The curvature of the energy in N for hard-core bosons on a tree of five sites

The bonds ⟨ij⟩ are 1–2, 2–3, 2–4, 4–5. N bosons, at most one to a site, have H = Σ [V nᵢnⱼ − t(bᵢ†bⱼ + bⱼ†bᵢ)]. With E(N) the lowest eigenvalue, is G = E(N + 1) + E(N − 1) − 2E(N) positive?
  (a) N = 2; t = 3 on 4–5 and 2 elsewhere; V = −1 on 1–2, 2–3 and −2 elsewhere
  (b) N = 2; t = 1; V = 6

Bounds are rounded outwards (lower ones down, upper ones up). Percentages come from the rounded numbers as printed.

(a) Take N = 1. No off-diagonal element is positive, so by Perron–Frobenius some ground state is nonnegative and has every symmetry. Up to the site permutation (1 3), the amplitudes (with their weights) are ψ₁ on 10000 (2), ψ₂ on 01000 (1), ψ₃ on 00010 (1), ψ₄ on 00001 (1). The weight w counts the configurations that share an amplitude. H is symmetric for the squared norm Σ wψ², and ⟨H⟩ = Σ wψ(Hψ)/Σ wψ². On the amplitudes, H acts as
  (Hψ)₁ = −2ψ₂
  (Hψ)₂ = −4ψ₁ − 2ψ₃
  (Hψ)₃ = −2ψ₂ − 3ψ₄
  (Hψ)₄ = −3ψ₃
For any positive ψ, the lowest level is a weighted average of the entry-by-entry ratios Hψ/ψ, as the overlap of ψ with that nonnegative ground state shows. So the least ratio is a lower bound (Barta), while ⟨H⟩ is an upper bound. ψ = (9, 18, 19, 14) gives Hψ = (−36, −74, −78, −57), with ratios of about −4, −4.11, −4.11, −4.07. The least gives E(1) ≥ −37/9 ≥ −4.1112, and ⟨H⟩ = (−648 − 1332 − 1482 − 798)/(162 + 324 + 361 + 196) = −4260/1043 ≤ −4.0843.

Take N = 2. The amplitudes (with their weights) are ψ₁ on 11000 (2), ψ₂ on 10100 (1), ψ₃ on 10010 (2), ψ₄ on 10001 (2), ψ₅ on 01010 (1), ψ₆ on 01001 (1), ψ₇ on 00011 (1). Now
  (Hψ)₁ = −ψ₁ − 2ψ₂ − 2ψ₃
  (Hψ)₂ = −4ψ₁
  (Hψ)₃ = −2ψ₁ − 3ψ₄ − 2ψ₅
  (Hψ)₄ = −3ψ₃ − 2ψ₆
  (Hψ)₅ = −4ψ₃ − 2ψ₅ − 3ψ₆
  (Hψ)₆ = −4ψ₄ − 3ψ₅ − 2ψ₇
  (Hψ)₇ = −2ψ₆ − 2ψ₇
ψ = (10, 6, 22, 19, 37, 31, 13) gives Hψ = (−66, −40, −151, −128, −255, −213, −88), with ratios of about −6.6, −6.67, −6.86, −6.74, −6.89, −6.87, −6.77. The least gives E(2) ≥ −255/37 ≥ −6.8919, and ⟨H⟩ = (−1320 − 240 − 6644 − 4864 − 9435 − 6603 − 1144)/(200 + 36 + 968 + 722 + 1369 + 961 + 169) = −1210/177 ≤ −6.8361.

Take N = 3. The amplitudes (with their weights) are ψ₁ on 11100 (1), ψ₂ on 11010 (2), ψ₃ on 11001 (2), ψ₄ on 10110 (1), ψ₅ on 10101 (1), ψ₆ on 10011 (2), ψ₇ on 01011 (1). Now
  (Hψ)₁ = −2ψ₁ − 2ψ₄
  (Hψ)₂ = −3ψ₂ − 3ψ₃ − 2ψ₄
  (Hψ)₃ = −3ψ₂ − ψ₃ − 2ψ₅ − 2ψ₆
  (Hψ)₄ = −2ψ₁ − 4ψ₂ − 3ψ₅
  (Hψ)₅ = −4ψ₃ − 3ψ₄
  (Hψ)₆ = −2ψ₃ − 2ψ₆ − 2ψ₇
  (Hψ)₇ = −4ψ₆ − 4ψ₇
ψ = (12, 33, 29, 32, 28, 18, 21) gives Hψ = (−88, −250, −220, −240, −212, −136, −156), with ratios of about −7.33, −7.58, −7.59, −7.5, −7.57, −7.56, −7.43. The least gives E(3) ≥ −220/29 ≥ −7.5863, and ⟨H⟩ = (−1056 − 16500 − 12760 − 7680 − 5936 − 4896 − 3276)/(144 + 2178 + 1682 + 1024 + 784 + 648 + 441) ≤ −7.5502.

Hence G ≥ −7.5863 − 4.1112 − 2·(−6.8361) = 1.9747 and G ≤ −7.5502 − 4.0843 − 2·(−6.8919) = 2.1493, a range of 8.6% of the uncertified numerical value 2.039. So G > 0, and at any chemical potential μ strictly between −2.7249 and −0.7502, E − μN is lower at N = 2 than at 1 or 3.

(b) Take N = 1. Up to the site permutation (1 3), the amplitudes (with their weights) are ψ₁ on 10000 (2), ψ₂ on 01000 (1), ψ₃ on 00010 (1), ψ₄ on 00001 (1). Now
  (Hψ)₁ = −ψ₂
  (Hψ)₂ = −2ψ₁ − ψ₃
  (Hψ)₃ = −ψ₂ − ψ₄
  (Hψ)₄ = −ψ₃
ψ = (14, 26, 20, 11) gives Hψ = (−26, −48, −37, −20), with ratios of about −1.86, −1.85, −1.85, −1.82. The least gives E(1) ≥ −13/7 ≥ −1.8572, and ⟨H⟩ = (−728 − 1248 − 740 − 220)/(392 + 676 + 400 + 121) = −2936/1589 ≤ −1.8477.

Take N = 2. The amplitudes (with their weights) are ψ₁ on 11000 (2), ψ₂ on 10100 (1), ψ₃ on 10010 (2), ψ₄ on 10001 (2), ψ₅ on 01010 (1), ψ₆ on 01001 (1), ψ₇ on 00011 (1). Now
  (Hψ)₁ = 6ψ₁ − ψ₂ − ψ₃
  (Hψ)₂ = −2ψ₁
  (Hψ)₃ = −ψ₁ − ψ₄ − ψ₅
  (Hψ)₄ = −ψ₃ − ψ₆
  (Hψ)₅ = −2ψ₃ + 6ψ₅ − ψ₆
  (Hψ)₆ = −2ψ₄ − ψ₅ − ψ₇
  (Hψ)₇ = −ψ₆ + 6ψ₇
ψ = (2, 2, 14, 19, 7, 24, 3) gives Hψ = (−4, −4, −28, −38, −10, −48, −6), with ratios of about −2, −2, −2, −2, −1.43, −2, −2. The least gives E(2) ≥ −2, and ⟨H⟩ = (−16 − 8 − 784 − 1444 − 70 − 1152 − 18)/(8 + 4 + 392 + 722 + 49 + 576 + 9) = −873/440 ≤ −1.9840.

Take N = 3. The amplitudes (with their weights) are ψ₁ on 11100 (1), ψ₂ on 11010 (2), ψ₃ on 11001 (2), ψ₄ on 10110 (1), ψ₅ on 10101 (1), ψ₆ on 10011 (2), ψ₇ on 01011 (1). Now
  (Hψ)₁ = 12ψ₁ − ψ₄
  (Hψ)₂ = 12ψ₂ − ψ₃ − ψ₄
  (Hψ)₃ = −ψ₂ + 6ψ₃ − ψ₅ − ψ₆
  (Hψ)₄ = −ψ₁ − 2ψ₂ − ψ₅
  (Hψ)₅ = −2ψ₃ − ψ₄
  (Hψ)₆ = −ψ₃ + 6ψ₆ − ψ₇
  (Hψ)₇ = −2ψ₆ + 12ψ₇
ψ = (3, 3, 5, 32, 32, 1, 1) gives Hψ = (4, −1, −6, −41, −42, 0, 10), with ratios of about 1.33, −0.33, −1.2, −1.28, −1.31, 0, 10. The least gives E(3) ≥ −21/16 = −1.3125, and ⟨H⟩ = (12 − 6 − 60 − 1312 − 1344 + 10)/(9 + 18 + 50 + 1024 + 1024 + 2 + 1) = −675/532 ≤ −1.2687.

Hence G ≥ −1.3125 − 1.8572 − 2·(−1.984) = 0.7983 and G ≤ −1.2687 − 1.8477 − 2·(−2) = 0.8836, a range of 10% of the numerical value 0.846. So G > 0, and at any chemical potential μ strictly between −0.1268 and 0.6715, E − μN is lower at N = 2 than at 1 or 3.